Be₂⁷⁺ at a bond length of 2, lowest δg state: finding a lower bound with a short, complete proof

An electron moves around two fixed nuclei on the z axis: A, of charge 4, at z = −1, and B, of charge 4, at z = 1. Its distances are a from A and b from B. E is the lowest level with angular momentum 2 about the z axis. In atomic units, without the constant Coulomb energy between A and B,
  H = −∇²/2 + V, with V = −4/a − 4/b.
A large variational calculation gives a computed E, which guides the searches but is not used in the proofs. The task is to prove a lower bound without a basis set, and to find an upper bound.

Use the prolate spheroidal coordinates λ = (a + b)/2 and μ = (a − b)/2, and let p = λ² − μ², so that λ ≥ 1, −1 ≤ μ ≤ 1 and V = −8λ/p. The lowest state is unique and has no nodes beyond those that its symmetry forces, so it is χ times a function of λ and μ that is even in μ, where χ = (x + iy)². As ∇²χ = 0, ∇²(χf) = χΔf, where Δf = ∇²f + 2∇χ·∇f/χ. Then
  |∇λ|² = (λ² − 1)/p, |∇μ|² = (1 − μ²)/p, ∇λ·∇μ = 0, Δλ = 6λ/p, Δμ = −6μ/p.

The local energy of φ = χ exp(−S) is
  W = Hφ/φ = V + ΔS/2 − |∇S|²/2.
For any state ψ of this form, integration by parts gives ⟨ψ|H − W|ψ⟩ = ∫|∇ψ − ψ∇φ/φ|²/2 ≥ 0, so E ≥ inf W (Barta's inequality). Here S must be finite inside the region. It may have cusps, but no kink across a surface, which would add a delta function to W. To be checked by hand, the proof must be short, so allow at most 25 terms in the numerator of W minus a constant, as one fraction in λ and μ. Limits are for ε → 0⁺. Proved bounds are rounded outwards, the window comes from the printed bounds, and its percentage is rounded up.

A beam search adds simple terms to S one at a time, within that limit, with constants sized from the variational calculation. At each step it keeps up to three forms of S, judged by their gap to the computed E and the length of the numerator, and in all it tries about 120. The steps below retrace the winning form, and show in hindsight that all but the last fall short of the final bound. Each new term is compared with others that are picked afterwards, from those that do clearly worse, or from the best few of those that are too long for the search.

Start with S = αλ, for which
  W = −α²(λ² − 1)/(2p) + (3α − 8)λ/p.
A search over simple configurations finds one that bounds inf W from above.
  At λ = 2, μ = 1 (on the axis, 1.0 from B), W is W₁ = −α²/2 + 2α − 16/3.
So inf W ≤ W₁ = −10/3 − (α − 2)²/2. Whatever the coefficients, that is at most −3.33.

Some candidates for a term βf, with all the coefficients optimized (computed):
  f | terms in the numerator | best β | inf W
  ln(0.3 + μ²) | 10 | −0.35 | −2.81
  μ² | 5 | −0.40 | −2.61
  ln(2 + λ²) | 10 | no gain (meaning under about 1% of what is left to gain)
  ln(2 + λ² − μ²) | 16 | 2.6 | −2.86
  1/λ | 8 | no gain
The winning form has f = μ², for which Δf = 2(1 − 7μ²)/p, so that S = αλ + βμ² and
  W = β(1 − μ²)/p − α²(λ² − 1)/(2p) + (3α − 8)λ/p − 6βμ²/p − 2β²μ²(1 − μ²)/p.
A search over simple configurations finds a few that bound inf W from above.
  At λ = 2, μ = 0.5 (1.5 from B), W is W₁ = −2α²/5 − β²/10 + 8α/5 − β/5 − 64/15.
  At λ = 2, μ = 0 (in the midplane), W is W₂ = −3α²/8 + 3α/2 + β/4 − 4.
So inf W ≤ 2W₁/3 + W₂/3 = −47α²/120 − β²/15 + 47α/30 − β/20 − 188/45 = −7493/2880 − 47(α − 2)²/120 − (8β + 3)²/960. Whatever the coefficients, that is at most −2.601.

Some candidates for a term γf, with all the coefficients optimized (computed):
  f | terms in the numerator | best γ | inf W
  λ/(2 + λ) | 17 | −1.2 | −2.575
  λ² | 7 | no gain
  μ⁴/λ² | 14 | 0.035 | −2.604
  μ⁴ | 7 | 0.017 | −2.603
  μ²/(0.3 + μ²) | 17 | −0.0045 | −2.604
The winning form has f = λ/(2 + λ), for which Δf = (6λ/(2 + λ) + 2(1 − 4λ²)/(2 + λ)² + 2(λ³ − λ)/(2 + λ)³)/p, so that S = αλ + βμ² + γλ/(2 + λ).
The optimum has α ≈ 2.22, β ≈ −0.397 and γ ≈ −1.23, and gives inf W ≈ −2.5749. To leave room to round the coefficients, aim for E ≥ −2.575. No short proof of that is found, nor of E ≥ −2.576, so settle for E ≥ −2.578.

Round the coefficients to fractions one at a time, optimizing the rest again. Repeat with larger denominators, and keep the shortest proof found. With S = 2.225λ − 0.4μ² − 1.25λ/(2 + λ),
  p(V + 2.578) = 2.578λ² − 8λ − 2.578μ²
  pΔS/2 = 6.675λ − 3.75λ/(2 + λ) − 1.25/(2 + λ)² + 5λ²/(2 + λ)² + 1.25λ/(2 + λ)³ − 1.25λ³/(2 + λ)³ + 2.8μ² − 0.4
  p|∇S|²/2 = 0.5(2.225 − 1.25/(2 + λ) + 1.25λ/(2 + λ)²)²(λ² − 1) + 0.32μ²(1 − μ²)
The variables separate, as p(W + 2.578) = F + G with
  F = −1.325λ + 2.578λ² − 3.75λ/(2 + λ) − 1.25/(2 + λ)² + 5λ²/(2 + λ)² + 1.25λ/(2 + λ)³ − 1.25λ³/(2 + λ)³ − 0.5(2.225 − 1.25/(2 + λ) + 1.25λ/(2 + λ)²)²(λ² − 1)
  G = −0.4 − 0.098μ² + 0.32μ⁴
Numerically, F is lowest near λ = 1.29, at 0.4133, and G near μ = 0.39, at −0.4075. As p > 0, it is enough to prove F ≥ 0.41 and G ≥ −0.41.
Clearing the denominators of F,
  N = 16000(2 + λ)⁴(F − 0.41) = 142720 − 157760λ − 42032λ² + 84136λ³ − 8123λ⁴ − 8056λ⁵ + 1643λ⁶
Put λ = 1 + v, with v ≥ 0. Then
  N = 12528 − 52330v + 105723v² + 3944v³ − 23758v⁴ + 1802v⁵ + 1643v⁶
Rounding each coefficient down gives N ≥ 100Q, where
  Q = 120 − 530v + 1000v² + 39v³ − 240v⁴ + 18v⁵ + 16v⁶
    Its terms come closest to cancelling near v = 2.4, so try simple squares, including some that are small there, and choose among them by linear programming:
    = 41v³(5 − 2v)²/2 + 23(3 − 8v + 3v²)²/2 + 16v⁴(2 − v)² + 33/2 + 22v + 57v² + 157v³/2 + 5v⁴/2
Clearing the denominators of G,
  M = 500(0.41 + G) = 5 − 49μ² + 160μ⁴
Using the symmetry, take 0 ≤ μ ≤ 1. Then
  M = 5 − 49μ² + 160μ⁴
    Its terms come closest to cancelling near μ² = 0.18, so try simple squares, including some that are small there, and choose among them by linear programming:
    = 5(1 − 5μ²)² + μ² + 35μ⁴
In the final forms, every term is a product of squares and of factors that are nonnegative in the allowed ranges, so W ≥ −2.578 everywhere, and E ≥ −2.578.

For an upper bound, try ψ = χP exp(−S), with S = αλ and P a polynomial. With the parameters optimized (computed), a constant polynomial gives −2.56311.
For one more term in it, seven candidates are tried. The best, and a few of those that do clearly worse, would give:
  λ: −2.56365
  λμ²: −2.57028
  λ³: −2.56352
  μ²: −2.57108
  μ⁴: −2.56896
Keep μ².
The other six are tried for the next term, and are listed in the same way:
  λ: −2.57140
  λμ²: −2.57108
  λ²: −2.57149
  λ²μ²: −2.57109
Keep λ².

Take S = 2λ and P = 55 + 22μ² − λ². By the variational principle E ≤ ⟨WP² + |∇P|²/2⟩/⟨P²⟩, where ⟨X⟩ is the mean of X with weight |χ|² exp(−2S). Here
  W = V + ΔS/2 − |∇S|²/2 = 2(1 − λ − λ²)/p
  P² = 3025 − 110λ² + 2420μ² + λ⁴ − 44λ²μ² + 484μ⁴
  |∇P|²/2 = 2(484(μ² − μ⁴) − λ² + λ⁴)/p
The volume element times |χ|² is proportional to (1 − μ²)²(λ² − 1)²(λ² − μ²), with μ from 0 to 1 and λ from 1 to ∞. Every integrand is then a polynomial times exp(−kλ), and the integrals Aₙ of λⁿ exp(−kλ) obey Aₙ = A₀ + nAₙ₋₁/k.
With the exact means, ⟨P²⟩ ≈ 2811.244 and ⟨WP² + |∇P|²/2⟩ ≈ −7228.961, which proves E ≤ −2.57144.

Together, −2.578 ≤ E ≤ −2.57144, a window of 0.00656. The continuum for this symmetry starts at 0, so the state is bound, and the window is at most 0.26% of its binding energy.